Spectral gap of a quantum graph with 13 vertices and 17 wires

The wires are AC, AE, BE, CJ, CK, DI, FG, FH, GI, HJ, IJ of length 1; AB, BD, DJ, EF, GL, HM of length 2. The Hamiltonian is −d²/dx², with ψ continuous and outgoing slopes that add up to zero at each vertex, so λ₁ = 0. Bound the gap λ₂. Does an extra wire raise it or lower it?

Bounds are rounded outwards (lower ones down, upper ones up). Percentages and ratios come from the printed bounds.

Cutting CK, GL or HM disconnects the graph, so rearrangement compares it only with an interval of the same length 23 (Nicaise): λ₂ ≥ π²/529 ≥ 0.0186.

From above, take ψ linear on each wire, with A = −7, B = −7, C = −4, D = −1, E = −6, F = 4, G = 6, H = 5, I = 2, J = 1, K = −5, L = 12, M = 9.

wire | ℓ | ∫ψ′² | ∫ψ | ∫ψ²
AB | 2 | 0 | −14 | 98
AC | 1 | 9 | −11/2 | 31
AE | 1 | 1 | −13/2 | 127/3
BD | 2 | 18 | −8 | 38
BE | 1 | 1 | −13/2 | 127/3
CJ | 1 | 25 | −3/2 | 13/3
CK | 1 | 1 | −9/2 | 61/3
DI | 1 | 9 | 1/2 | 1
DJ | 2 | 2 | 0 | 2/3
EF | 2 | 50 | −2 | 56/3
FG | 1 | 4 | 5 | 76/3
FH | 1 | 1 | 9/2 | 61/3
GI | 1 | 16 | 4 | 52/3
GL | 2 | 18 | 18 | 168
HJ | 1 | 16 | 3 | 31/3
HM | 2 | 8 | 14 | 302/3
IJ | 1 | 1 | 3/2 | 7/3
all | 23 | 180 | 2 | 641

With its mean removed, λ₂ ≤ 180/(641 − 2²/23) = 1380/4913 ≤ 0.2809.

On all such functions, ∫ψ′² − 0.27∫ψ² has the diagonal (2.14, 1.55, 2.73, 1.55, 2.14, 2.14, 2.14, 2.14, 2.73, 3.05, 0.91, 0.32, 0.32) and the off-diagonals −1.045 for ℓ = 1 and −0.59 for ℓ = 2. Of its pivots 2.14, 1.39, 2.16, 1.29, −0.228, 3.67, 1.84, 1.79, 2.22, 3.09, 0.556, 0.061, 0.056, one is negative, so these functions' gap exceeds 0.27. The rest of a general ψ vanishes at the vertices, adds its energy without a cross term, and costs at least π²/4. By Cauchy–Schwarz, 1/λ₂ ≤ 1/0.27 + 4/π², so λ₂ ≥ 0.2433. Dividing the wires into equal elements, the same two arguments give:

length | nodes | lower | upper | width/upper | time
1 | 19 | 0.2601 | 0.2672 | 2.7% | 2 ms
1/2 | 42 | 0.2611 | 0.2629 | 0.68% | 4 ms
1/4 | 88 | 0.26136 | 0.26181 | 0.17% | 9 ms
1/8 | 180 | 0.26142 | 0.26154 | 0.046% | 30 ms

On a wire of length ℓ, a solution of energy k² is fixed by its end values, which allows an exact count. The number of levels below k² is Σ⌊kℓ/π⌋ plus the number of negative Gaussian pivots of the vertex matrix with diagonal Σ cot kℓ and off-diagonals −1/sin kℓ.

Here every kℓ is below π, so only the pivots count.

k | pivots, A to M | count
0.51131 | 4.18, 2.67, 4.22, 2.48, −0.584, 6.53, 3.54, 3.42, 4.21, 5.66, 1.08, 0.079, 0.00012 | 1
0.51132 | 4.18, 2.67, 4.22, 2.48, −0.584, 6.53, 3.54, 3.42, 4.21, 5.66, 1.08, 0.079, −6.6×10⁻⁵ | 2

The count alone gives 0.261437 ≤ λ₂ ≤ 0.261449, and its lower bound is 14 times the first one.

An extra wire adds both a connection and some length. The same count is repeated for four of the 78 pairs of vertices, starting where the trial ψ differs most.

added | ℓ | trial ψ at its vertices | new λ₂ ≥ | new λ₂ ≤ | change of midpoint
AL | 1 | −7, 12 | 0.30439 | 0.30440 | +16%
AL | 3 | −7, 12 | 0.27513 | 0.27514 | +5.2%
AL | 8 | −7, 12 | 0.11394 | 0.11395 | −56%
DM | 1 | −1, 9 | 0.27427 | 0.27428 | +4.9%
DM | 3 | −1, 9 | 0.25960 | 0.25961 | −0.70%
DM | 8 | −1, 9 | 0.11032 | 0.11033 | −58%
DH | 1 | −1, 5 | 0.27242 | 0.27243 | +4.2%
DH | 3 | −1, 5 | 0.26339 | 0.26340 | +0.75%
DH | 8 | −1, 5 | 0.15306 | 0.15307 | −41%
CE | 1 | −4, −6 | 0.25311 | 0.25312 | −3.2%
CE | 3 | −4, −6 | 0.23100 | 0.23101 | −12%
CE | 8 | −4, −6 | 0.13457 | 0.13458 | −49%

Among these, the largest rise is 16%, for AL of length 1, and the largest fall is 58%, for DM of length 8.